A donor off centre in a square quantum well

An electron between hard walls at z = 0 and 1.5 has H = ½p² − 1/r, with r measured from z = 0.375 on the axis, in effective atomic units. In the continuum, enclose E, the third level with L_z = 0, measured from (2/9)π².

Bounds are rounded outwards (lower ones down, upper ones up), with the costs Δ rounded down, and θ and the lowest K up. Percentages come from the printed bounds, and the one after “at most” is rounded up.

With ρ the distance in the plane, 1/r ≤ 1/ρ gives the two-dimensional level n = 5/2, E ≥ −2/25.

Subband n is sin(nπz/1.5). The next six subbands, 2, 3, 4, 5, 6 and 7, cost 3, 8, 15, 24, 35 and 48 times (2/9)π² more than the lowest, or at least Δ = 6.57, 17.5, 32.8, 52.6, 76.7 and 105. Hydrogen's ground state gives ⟨1/r⟩ ≤ √(2⟨K⟩) for the whole kinetic energy K. The ratio of that bound to K's excess over the threshold falls as K grows. So in the higher subbands it is greatest at their lowest K, about 8.78, where it's √17.56/6.57 ≤ θ = 0.64. So 0.36Δ is left after the attraction. Let V(ρ) be the elements of 1/r from the lowest subband, with V₁ the diagonal one. Keeping that subband alone, the planar well of depth V₁ bounds E from above. Completing a square with each higher subband's remaining cost gives the deeper well W = V₁ + ΣV²/(0.36Δ), which bounds it from below. The table shows three of the V. Its W sums five, unrounded, and charges the rest of the variance to the sixth Δ.
ρ | 1/ρ | V₁ | V to 2 | V to 3 | V to 4 | variance of 1/r | W | 0.99/ρ + 0.0013
0.06 | 16.7 | 4.26 | 3.0 | 1.1 | −0.43 | 15 | 8.51 | 16.5
0.1 | 10.0 | 3.58 | 2.2 | 0.61 | −0.36 | 6.2 | 5.67 | 9.90
0.2 | 5.00 | 2.68 | 1.2 | 0.14 | −0.21 | 1.5 | 3.25 | 4.95
0.5 | 2.00 | 1.57 | 0.31 | −0.046 | −0.037 | 0.10 | 1.62 | 1.98
0.9 | 1.11 | 1.00 | 0.091 | −0.026 | −0.0032 | 0.0090 | 1.01 | 1.10
2 | 0.500 | 0.488 | 0.011 | −0.0044 | 5.2e-4 | 1.5e-4 | 0.488 | 0.496
4 | 0.250 | 0.248 | 0.0015 | −6.3e-4 | 1.1e-4 | 2.8e-6 | 0.248 | 0.249
7 | 0.143 | 0.143 | 2.9e-4 | −1.2e-4 | 2.2e-5 | 1.0e-7 | 0.143 | 0.143
10 | 0.100 | 0.0999 | 1.0e-4 | −4.2e-5 | 7.9e-6 | 1.2e-8 | 0.0999 | 0.100
30 | 0.0333 | 0.0333 | 3.8e-6 | −1.6e-6 | 3.0e-7 | 1.7e-11 | 0.0333 | 0.0343
The last column is proved to exceed W, so E ≥ −0.0013 − 0.99²/(2·2.5²) ≥ −0.0798. The mean squared separation along z is 2.25·(7/48 − 0.5/π²) ≈ 0.214, so far out V₁ ≈ 1/ρ − 0.107/ρ³.

Fine staircases put V₁'s level between −0.06516 and −0.06502, so E ≤ −0.06502. All the V² add up to the variance of 1/r in the lowest subband, so W's sum can stop after a few terms, with the remainder charged to the next Δ:
terms | next Δ | lower | gap/binding | seconds
0 | 6.57 | −0.07066 | 8.7% | 0.7
1 | 17.5 | −0.06906 | 6.2% | 0.6
2 | 32.8 | −0.06871 | 5.7% | 0.6
3 | 52.6 | −0.06857 | 5.5% | 0.6
5 | 105 | −0.06850 | 5.4% | 0.7
So one subband misses at most 5.4% of the binding energy, which is taken at the upper bound. The staircases' own error is 4.0% of the last gap.

The one-subband state has ⟨ρ⟩ ≈ 11.6 and ⟨V₁⟩ ≈ 0.122, and ⟨V²⟩/Δ is 0.0065/6.57 ≈ 9.9e-4 for 2, 5.8e-4/17.5 ≈ 3.3e-5 for 3, 1.6e-4/32.8 ≈ 4.9e-6 for 4, 7.6e-4/52.6 ≈ 1.4e-5 for 5 and 6.9e-4/76.7 ≈ 9.0e-6 for 6 (uncertified).

Moving the donor (at the centre only odd n couple):
its z | θ | lower | upper | gap/binding
0.75 | 0.36 | −0.070029 | −0.069102 | 1.3%
0.5625 | 0.64 | −0.07082 | −0.06795 | 4.2%
0.375 | 0.64 | −0.06850 | −0.06502 | 5.4%
0.1875 | 0.64 | −0.06322 | −0.06148 | 2.8%
0 | 0.64 | −0.059017 | −0.058369 | 1.1%
−0.375 | 0.64 | −0.054025 | −0.053791 | 0.44%